A Delsarte–Yudin test of the axes through a Reed–Solomon code of length 3 and dimension 2 over GF(11) as a ground state of −r on ℝP²⁹

N = 121 undirected axes in ℝ³⁰ act as classical particles. Two at an angle θ have the distance r = sin θ. The energy E sums −r over all 7260 pairs, and E₀ is its minimum. The candidate is the axes through the values of all polynomials of degree below 2 over GF(11) at 3 fixed points, with each symbol replaced by a vertex of a regular simplex in ℝ¹⁰ centred at 0 and the whole vector normalized.

Bounds are rounded outwards (lower ones down, upper ones up). Unlike other decimals, differences from a bound (also as percentages) use its printed value.

Words that differ in w places have the inner product 1 − (11/30)w. Any 2 symbols determine a word, so inclusion–exclusion counts its partners as 30 at w = 2, 90 at w = 3. For axes these inner products are squared.

With t = cos²θ, a pair has f(t) = −(1 − t)^(1/2). The zonal polynomials of ℝP²⁹ are P₁ = (30t − 1)/29, P₂ = (1088t² − 192t + 3)/899, P₃ = (15504t³ − 6120t² + 510t − 5)/9889, … Decimals are calculated from unrounded values, and then rounded.
t | partners n | f | P₁ | P₂ | P₃
1/100 | 90 | −0.99498744 | −7/290 | 743/561875 | −91/1812500
16/225 | 30 | −0.96378882 | 17/435 | −8993/1569375 | 0.00059604
So E/N = ½ Σ n f = −59.231267. The candidate's structure factors S_k = 1 + Σ n P_k are S₁ = 0, S₂ = 0.94710, S₃ = 1.0134, so it's a 1-design. Any configuration's S_k are sums of squares, and for h = Σ c_k P_k,
2E/N = 121c₀ − h(1) + Σ n (f − h) + Σ_(k≥1) c_k S_k.
A bound needs h ≤ f and c₁, c₂, … ≥ 0.

Interpolating f at its own 1/100, 1/100, 16/225, 16/225 gives Newton coefficients −0.99498744, 0.50251891, 0.13097329, 0.069377082, and h = −0.98291177 + 0.50706803 P₁ + 0.12562695 P₂ + 0.044251159 P₃. It proves E₀/N ≥ −59.31318, and misses the candidate by (c₂S₂ + c₃S₃)/2 ≈ 0.0819.

With S₁ = 0 the 120 partners have the mean t = 91/3600, so Jensen's inequality suggests a tangent nearby. At t = 1/40, f = −0.98742088 and f′ = 0.50636968, so the tangent is h = −0.98320114 + 0.48949069 P₁. The slack f − h = (t − 1/40)² f⁽²⁾(ξ)/2 is nonnegative, like every derivative of f. Hence E₀/N ≥ (121c₀ − h(1))/2 ≈ (121 × (−0.98320114) − (−0.49371))/2, and
−59.23682 ≤ E₀/N ≤ −59.23126.

These bounds differ by 0.00556, which is 2.2% of the 0.257 saved over random positions. Of the slack, 23.5% comes from t = 1/100 and 76.5% from t = 16/225. The candidate is not a ground state: numerical descent reaches a verified E/N ≤ −59.23588, which is below the candidate's E/N by 0.00461, or 83% of the gap. So −59.23682 ≤ E₀/N ≤ −59.23588.